Band bottom of a tetragonal array of quantum dots with space group P4₁2₁2

A particle in the infinite continuum has H = −∇²/(4π²) + V. The cell is spanned by perpendicular vectors of lengths 1, 1 and 1.5. With centres in fractional coordinates, V = −0.5 in balls of radius 0.17 centred at (1/8, 3/4, 1/2), (1/4, 3/8, 1/4), (1/4, 7/8, 0), (3/8, 1/4, 3/4), (5/8, 3/4, 1/4), (3/4, 1/8, 1/2), (3/4, 5/8, 3/4) and (7/8, 1/4, 0); and V = 0 elsewhere. Bound its least energy E₀.

Bounds are rounded outwards (lower ones down, upper ones up), and each term in a sum's upper bound is rounded up. Percentage widths come from the printed numbers.

The balls fill f = 8×(4π/3)×0.17³/1.5 ≈ 0.10975747 of the cell. So ⟨V⟩ ≈ −0.0548787, its variance is σ² ≈ 0.024428, and −0.5 ≤ E₀ ≤ −0.05487. Wave vectors are listed in the reciprocal basis, so exp(2πi G·r) is periodic for integers G = (h, j, l), and |G|² = h² + j² + (4/9)l². The ground state is periodic, and every wave but the constant has kinetic energy t = |G|² ≥ 4/9. Temple's bound fails, since 4/9 − 0.5 doesn't exceed ⟨V⟩. Capping all those t at 4/9 lowers H to 4/9 + V minus 4/9 times the projector on the constant. So E is a lower bound if 4/9 + V − E is positive, with harmonic mean at least 4/9. At E = −0.18641 that mean is 1/(0.10975747/(4/9 − 0.31359) + 0.89024253/(4/9 + 0.18641)) ≈ 0.444455.

The Fourier coefficients are V(G) = V f F S, where F = 3(sin x − x cos x)/x³ at x = 2π|G| × radius, and S is the mean of exp(−2πi G·r) over the centres. Let w sum |V(G)|² over a set of equivalent G, so that by Parseval the w total σ². Among the first shells, it vanishes for (0, 0, 1), (1, 0, 0), (0, 0, 2) and (1, 1, 0). Off the constant, H ≥ t − 0.5, so by the Schur complement any E below −1/18 with Σ w/(t − 0.5 − E) ≤ ⟨V⟩ − E is a lower bound. Try E = −0.06256, with F and w calculated from unrounded values:

G | count | t | x | F | S | w | w/(t − 0.43744) ≤
(1, 0, 1) | 8 | 13/9 | 1.28 | 0.845 | −0.073 − 0.073i | 0.0001843 | 0.000184
(1, 1, 1) | 8 | 22/9 | 1.67 | 0.747 | −0.354i | 0.001683 | 0.000839
(1, 0, 2) | 8 | 25/9 | 1.78 | 0.717 | 0.354 | 0.001548 | 0.000662
(1, 1, 2) | 8 | 34/9 | 2.08 | 0.630 | 0.707 | 0.004786 | 0.001433

The remaining 0.016227, or 66% of σ², has t ≥ 4 and adds at most 0.004555. The total, 0.007673, is under ⟨V⟩ − E ≥ 0.007681, so E₀ ≥ −0.06256, which beats −0.18641.

In real space, cut out a ball of radius 0.265 around each dot, with a free (Neumann) wall, which can only lower the energy. These don't overlap, and H ≥ 0 between them. At E = −0.1373 the radial solution sin(qr)/r has q ≈ 3.784, no node, and u′/u ≈ −0.8347 at r = 0.17. The outer solution, with decay rate 2.3282 and no slope at the wall, has the lower value −0.8350 there. Joined, they make a positive u with Hu ≥ Eu, so E₀ ≥ −0.1373, which is no better than −0.06256.

Now keep all waves below t = Λ, and write [g] for a function's matrix in them. Schur's bound subtracts ([V²] − [V]²)/(Λ − 0.5 − E) from [V]. Capping the kinetic energy at Λ replaces [V] by [1/(Λ + V − E)]⁻¹ − Λ + E, since a positive g is at least [1/g]⁻¹. Either way, E is a lower bound if t plus that matrix has no eigenvalue below E.

waves | Λ | Ritz (upper) | Schur | capped | width/(⟨V⟩ − E₀) | time
1 | 4/9 | −0.05 | −0.22 | −0.19 | 2965% | 5 ms
17 | 2 | −0.055 | −0.071 | −0.070 | 318% | 6 ms
45 | 4 | −0.0576 | −0.0627 | −0.0624 | 102% | 11 ms
145 | 76/9 | −0.0592 | −0.0605 | −0.0605 | 28% | 72 ms
375 | 16 | −0.05957 | −0.05998 | −0.05998 | 8.7% | 0.8 s
1009 | 265/9 | −0.05960 | −0.05980 | −0.05980 | 4.2% | 12 s

So −0.05980 ≤ E₀ ≤ −0.05960. The table's percentages take ⟨V⟩ − E₀ as 0.0047213. From 145 waves on, the width falls about as Λ^−1.5. The Ritz state has kinetic energy 0.0051, and 13% of its weight in the balls, which fill 11%.

Second-order perturbation theory has Σw/t ≈ 0.000128 + 0.000689 + 0.000557 + 0.001267, plus at most 0.004057. Its energy, in [−0.06158, −0.05751], isn't placed on either side of E₀ by these bounds.

At other strengths:

V scaled by | ⟨V⟩ | capped, one wave | E₀ from 375 waves
−1 | 0.05488 | 0.02657 | [0.05049, 0.05082]
0.25 | −0.01372 | −0.01807 | [−0.014021, −0.013997]
1 | −0.05488 | −0.18641 | [−0.05998, −0.05957]
4 | −0.21951 | −1.61594 | [−0.3235, −0.3145]